Order of two Bloch levels at Γ in a rectangular lattice with plane group pg

A particle in the infinite continuum has H = −∇² + V, with

V = −0.6 C₁ + 0.3 C₂ + 0.2 C₃
C₁ = cos x
C₂ = sin x sin y
C₃ = sin 2x cos y

The coordinates are the phases bᵢ·r of the cell's reciprocal basis, so ∇² = ∂x² + 1.5∂y², with energies in units of ħ²b₁²/2m. Reciprocal vectors G = (h, j) have integer entries, and |G|² = h² + 1.5j².

At Bloch vector k = (0, 0), sector A is even under (x, y) → (−x, y + π). Sector B is odd under (−x, y + π). Bound their lowest levels, E_A and E_B, and Δ = E_B − E_A.

Bounds are rounded outwards (lower ones down, upper ones up). Percentages, and bounds on Δ for this V, come from the printed numbers.

Term by term V ≥ −(0.6×1 + 0.3×1 + 0.2×1) = −1.1, and subdividing the cell proves V ≥ v = −0.75.

Sector A has symmetrized waves of kinetic energy 0, 1, 2.5, …, of which eight are needed.

function | kinetic energy t | mean square
f₁ = 1 | 0 | 1
f₂ = cos x | 1 | 1/2
f₃ = sin x sin y | 2.5 | 1/4
f₄ = sin x cos y | 2.5 | 1/4
f₅ = cos 2x | 4 | 1/2
f₆ = sin 2x sin y | 5.5 | 1/4
f₇ = sin 2x cos y | 5.5 | 1/4
f₈ = sin 3x cos y | 10.5 | 1/4

C₁f₁ = f₂
C₂f₁ = f₃
C₃f₁ = f₇
Vf₁ = −0.6 f₂ + 0.3 f₃ + 0.2 f₇
C₁f₂ = (1/2) f₁ + (1/2) f₅
C₂f₂ = (1/2) f₆
C₃f₂ = (1/2) f₄ + (1/2) f₈
Vf₂ = −0.3 f₁ + 0.1 f₄ − 0.3 f₅ + 0.15 f₆ + 0.1 f₈

So f₁ has energy θ = 0, and squared couplings (after normalization) w₂ = 0.6²/2 = 0.18, w₃ = 0.3²/4 = 0.0225 and w₇ = 0.2²/4 = 0.01. Orthogonal to f₁ and f₂, H ≥ t + v ≥ 2.5 − 0.75 = 1.75. So E = −0.172 is a lower bound if the Schur complement of H − E on f₁ and f₂ is nonnegative. Each other function lowers that by at most the product of its couplings over t + v − E, which leaves [[a, b], [b, c]], with
a = 0.172 − 0.0225/1.922 − 0.01/4.922 ≥ 0.1582
c = 0.586 − 0.0025/1.922 − 0.045/3.422 − 0.005625/4.922 − 0.0025/9.922 ≥ 0.5701
b = −0.3
As a > 0 and ac ≥ b², E_A ≥ −0.172. From above, f₁ + u f₂ has energy (−0.6 u + 0.5 u²)/(1 + 0.5 u²), and u = 0.52 gives E_A ≤ −0.155.

Sector B starts at t = 1, 1.5, 1.5, …, of which nine are needed.

function | t | mean square
g₁ = sin x | 1 | 1/2
g₂ = sin y | 1.5 | 1/2
g₃ = cos x cos y | 2.5 | 1/4
g₄ = cos x sin y | 2.5 | 1/4
g₅ = sin 2x | 4 | 1/2
g₆ = cos 2x sin y | 5.5 | 1/4
g₇ = sin x cos 2y | 7 | 1/4
g₈ = sin 2x sin 2y | 10 | 1/4
g₉ = cos 3x cos y | 10.5 | 1/4

C₁g₁ = (1/2) g₅
C₂g₁ = (1/2) g₂ − (1/2) g₆
C₃g₁ = (1/2) g₃ − (1/2) g₉
Vg₁ = 0.15 g₂ + 0.1 g₃ − 0.3 g₅ − 0.15 g₆ − 0.1 g₉
C₁g₂ = g₄
C₂g₂ = (1/2) g₁ − (1/2) g₇
C₃g₂ = (1/2) g₈
Vg₂ = 0.15 g₁ − 0.6 g₄ − 0.15 g₇ + 0.1 g₈

Here θ = 1, and w₂ = 0.15² = 0.0225, w₃ = 0.1²/2 = 0.005, w₅ = 0.3² = 0.09, w₆ = 0.15²/2 = 0.01125 and w₉ = 0.1²/2 = 0.005. Keeping g₁ and g₂, with E = 0.749 below 1.5 − 0.75:
a = 0.251 − 0.005/1.001 − 0.09/2.501 − 0.01125/4.001 − 0.005/9.001 ≥ 0.2066
c = 0.751 − 0.18/1.001 − 0.01125/5.501 − 0.005/8.501 ≥ 0.5685
b = 0.15
As a > 0 and ac ≥ b², E_B ≥ 0.749. From above, g₁ + u g₂ has energy (1 + 0.3 u + 1.5 u²)/(1 + u²), and u = −0.28 gives E_B ≤ 0.959.

So far 0.904 ≤ Δ ≤ 1.131, which already puts A lower. Now let P project on a sector's n functions of least kinetic energy, listed above or not. Ritz's upper bound ignores the rest. Schur's lower bound keeps the couplings to them, but lowers V to −0.75 among them. Aronszajn's lowers W = V + 0.75 ≥ 0 to WP(PWP)⁻¹PW, and also bounds the second level, which Temple's inequality needs.

sector | n | Ritz (upper) | Schur | Aronszajn | Temple | (upper − best lower)/splitting | time
A | 1 | 0.00 | −0.33 | −0.25 | −0.30 | 23% | 3 ms
A | 4 | −0.1634 | −0.1688 | −0.1685 | −0.1808 | 0.47% | 4 ms
A | 9 | −0.167856 | −0.167958 | −0.167955 | −0.168627 | 0.0091% | 4 ms
A | 20 | −0.16794962 | −0.16795015 | −0.16795014 | −0.16795653 | 4.8×10⁻⁵% | 5 ms
B | 1 | 1.00 | 0.67 | 0.70 | no bound | 28% | 3 ms
B | 3 | 0.959 | 0.890 | 0.903 | 0.560 | 5.2% | 3 ms
B | 8 | 0.91488 | 0.91395 | 0.91396 | 0.89764 | 0.085% | 4 ms
B | 19 | 0.9140368 | 0.9140280 | 0.9140281 | 0.9137316 | 0.00080% | 4 ms

Hence 1.08197772 ≤ Δ ≤ 1.08198694, and A is lower. Among all the levels at this k (uncertified), E_A is band 1 and E_B is band 2.

First-order perturbation theory gives Δ = 1. Second order gives 0 − 0.18/1 − 0.0225/2.5 − 0.01/5.5 ≈ −0.19082 for A, which is provably too low, by about 2.1% of |Δ|. For B it gives 1 − 0.0225/0.5 − 0.005/1.5 − 0.09/3 − 0.01125/4.5 − 0.005/9.5 ≈ 0.91864, which is provably too high, by about 0.43% of |Δ|.

With λV in place of V, the two unrounded second-order sums predict Δ ≈ 1 + 0.1095 λ².

λ | predicted | certified Δ
−1 | 1.11 | [1.08, 1.09]
0.25 | 1.01 | [1.00, 1.01]
0.5 | 1.03 | [1.02, 1.03]
1 | 1.11 | [1.08, 1.09]
2 | 1.44 | [1.17, 1.18]
4 | 2.75 | [1.18, 1.19]